Weighted cluster bounds for the site-dependent Hubbard model on the two-leg ladder at n = 1

Spin-½ electrons move on an infinite one-dimensional lattice with sites A, B, C and D in each cell. Each cell's bonds, with the far end's cell offset in brackets, are of two types:
  α (legs): A–C, B–D, C–A(1), D–B(1), with t = 1
  β (rungs): A–B, C–D, with t = 2
Each site has three bonds.

  H = −Σ_bonds t T_ij + Σ_sites (U/2) q_i²,

with T_ij = Σ_σ (c†_iσ c_jσ + h.c.) and q_i = n_i − 1. Here U = 4 on A and D; U = 0 on B and C. There is n = 1 electron per site, and e is the ground-state energy per site. How well do clusters of 2 to 8 sites, and stars, bound e from below?

Bounds are rounded outwards (lower ones down, upper ones up), and levels are rounded down unless marked “about”. Unless stated otherwise, gaps and percentages come from the printed numbers.

Single bonds. Sharing each site's terms equally among its bonds writes H as a sum of two-site operators h.
  α, 4 per cell (1 = A, 2 = C): h = −T_12 + (2/3) q_1². Its covalent and even ionic singlets form [[0, −2], [−2, 2/3]]. With N = 0 to 4 electrons the lowest levels are 2/3, 1/3 − (1/3)√10 ≥ −0.7208, 1/3 − (1/3)√37 ≥ −1.6943, 1/3 − (1/3)√10 ≥ −0.7208 and 2/3.
  β, 2 per cell (1 = A, 2 = B): h = −2 T_12 + (2/3) q_1². Its covalent and even ionic singlets form [[0, −4], [−4, 2/3]]. The levels are 2/3, 1/3 − (1/3)√37 ≥ −1.6943, 1/3 − (1/3)√145 ≥ −3.6806, 1/3 − (1/3)√37 ≥ −1.6943 and 2/3.
The minima add, so e ≥ [4 × (−1.6943) + 2 × (−3.6806)]/4 = −3.5346.

Stars. Give each site its own terms and half of each of its bonds. Its neighbours then enter through a single orbital 2, with hopping ½√(Σt²).
  A and D: Σt² = 2 × 1² + 2², so h = −√1.5 T_12 + 2 q_1², with lowest levels 2, 1 − 0.5√10 ≥ −0.5812, 1 − √7 ≥ −1.6458, 1 − 0.5√10 ≥ −0.5812 and 2 for N = 0 to 4.
  B and C: Σt² = 2 × 1² + 2², so h = −√1.5 T_12, with lowest levels 0, −0.5√6 ≥ −1.2248, −√6 ≥ −2.4495, −0.5√6 ≥ −1.2248 and 0 for N = 0 to 4.
So e ≥ [2 × (−1.6458) + 2 × (−2.4495)]/4 ≥ −2.0477.

Upper bounds come from trial states. Uncorrelated sites, filled at random so as to minimize just the on-site terms, have energy 0. A Hartree–Fock state (local spins up to 0.17, hardly any net spin) gives e ≤ −1.5192. Matrix-product states of bond dimension 16, 40 and 100 give e ≤ −1.5742, −1.5768 and −1.5781. A gap is the distance from a lower bound to −1.5781, relative to the energy 1.5781 gained over the uncorrelated sites.

Anderson's clusters. Averaging a ground state over the lattice's symmetries keeps its energy and gives equivalent terms equal means. The equivalent sites are A ~ D and B ~ C. So if a cluster operator h has the same total coefficient, for each type of term, as one cell of H, then 4e = ⟨h⟩, which is at least the lowest level λ of h over all sectors of particle number and Sᶻ. Particle–hole symmetry makes a chemical potential unnecessary. A cluster's means refer to the lowest state of h, or to a mixture if there are several. The table gives the lower bound on e when each total is shared equally, and when the shares are optimized. Sites are named by position, so B1 is site B of cell 1.
row | sites | shape | bonds | largest sector | equal weights | optimized | gap | seconds
(a) | A0 B0 C0 | path | 1α 1β | 9 | −2.3723 | −2.3723 | 50% | <0.1
(b) | A0 B0 C0 D0 | 4-ring | 2α 2β | 36 | −1.6705 | −1.6705 | 5.9% | <0.1
(c) | A0 C0 D0 A1 | star | 2α 1β | 36 | −2.2182 | −2.0898 | 32% | <0.1
(d) | A0 B0 C0 D0 A1 | 4-ring, one dangling site | 3α 2β | 100 | −1.9182 | −1.6705 | 5.9% | 0.2
(e) | A0 B0 C0 D0 A1 B1 | two 4-rings | 4α 3β | 400 | −1.6723 | −1.6158 | 2.4% | 0.2
(f) | A0 B0 C0 D0 A1 B1 C1 | two 4-rings, one dangling site | 5α 3β | 1225 | −1.7478 | −1.6101 | 2.0% | 1
(g) | A0 B0 C0 D0 A1 B1 C1 D1 | three 4-rings | 6α 4β | 4900 | −1.6575 | −1.5984 | 1.3% | 7
With equal weights (d), (e) and (f) each lose to some smaller cluster. Optimized, (e) with 6 sites beats every equal-weight row.

Number the sites as listed, from 1. Row (c) has bonds α 12 24, β 23. Its optimized weights round to
  h = −4(T_12 + T_24)/2 − 4 T_23 + 4 q_3².
With 0, 1, 2, … electrons the lowest levels are about 4.00, −2.83, −7.92, −8.359, −8.359, −8.359, −7.92, −2.83, 4.00. The proved minimum gives e ≥ −8.3589/4 ≥ −2.0898.

Row (d) has bonds α 13 24 35, β 12 34. Its optimized weights round to
  h = −2 T_13 − 2 T_24 − 2 T_12 − 2 T_34 + 2 q_1² + 2 q_4².
The levels are about 4.00, −1.12, −5.73, −6.682, −6.682, −6.682, −6.682, −6.682, −5.73, −1.12, 4.00. The proved minimum gives e ≥ −6.6817/4 ≥ −1.6705.

Row (e) has bonds α 13 24 35 46, β 12 34 56. Its optimized weights round to
  h = −1.86(T_13 + T_35)/2 − 2.14(T_24 + T_46)/2 − 1.87(T_12 + T_56)/2 − 2.13 T_34 + 1.65(q_1² + q_5²)/2 + 2.35 q_4².
The levels are about 4.00, −0.28, −3.62, −4.99, −6.11, −6.463, −6.463, −6.463, −6.11, −4.99, −3.62, −0.28, 4.00. The proved minimum gives e ≥ −6.4629/4 ≥ −1.6158.

Row (f) has bonds α 13 24 35 46 57, β 12 34 56. In its certificate, h is the sum over rows of the coefficient times the average of the operators.
operators | equal share | mean at equal shares (uncertified) | optimized coefficient, rounded
T_ij on α bonds, total −4:
  T_13 | 1/5 | 0.30 | −0.84
  T_24 | 1/5 | 0.21 | −0.95
  T_35 | 1/5 | 0.31 | −1.03
  T_46 | 1/5 | 0.65 | −1.1
  T_57 | 1/5 | 1.35 | −0.08
T_ij on β bonds, total −4:
  T_12 | 1/3 | 1.79 | −0.83
  T_34 | 1/3 | 1.52 | −2.1
  T_56 | 1/3 | 1.36 | −1.07
q_i² on A and D, total 4:
  q_1² | 1/3 | 0.37 | 0.73
  q_4² | 1/3 | 0.36 | 2.25
  q_5² | 1/3 | 0.39 | 1.02
The levels are about 4.00, −0.19, −3.54, −4.94, −6.05, −6.422, −6.440, −6.440, −6.440, −6.422, −6.05, −4.94, −3.54, −0.19, 4.00. The proved minimum gives e ≥ −6.4405/4 ≥ −1.6102. A separate certificate, not shown, has less rounded coefficients, and its own minimum over all particle numbers gives −1.6101. Equal weights let ⟨T_57⟩ exceed ⟨T_24⟩ by 1.14, and the optimum brings both to about 0.51.

Reweighting (f) gains 0.1377, or 81% of its gap at equal weights. By the unrounded bounds of separate runs, reweighting only T_ij gives 95% of that gain and only q_i² gives 1%.

The gap 0.0320 of (f) splits among the terms of H by the difference of their uncertified means:
term | coefficient per site | mean in the bound | in the best trial state | part of the gap
T_ij on α bonds | −1 | 0.5120 | 0.1454 | 0.367
T_ij on β bonds | −1 | 1.4319 | 1.7854 | −0.354
q_i² on A and D | 1 | 0.3338 | 0.3527 | 0.019

Result: −1.5984 ≤ e ≤ −1.5781, a gap of 1.3%. The lower bound comes from row (g), by a separate certificate that is not shown. The best mean-field energy found, −1.5192, is too high by 0.0589 to 0.0792.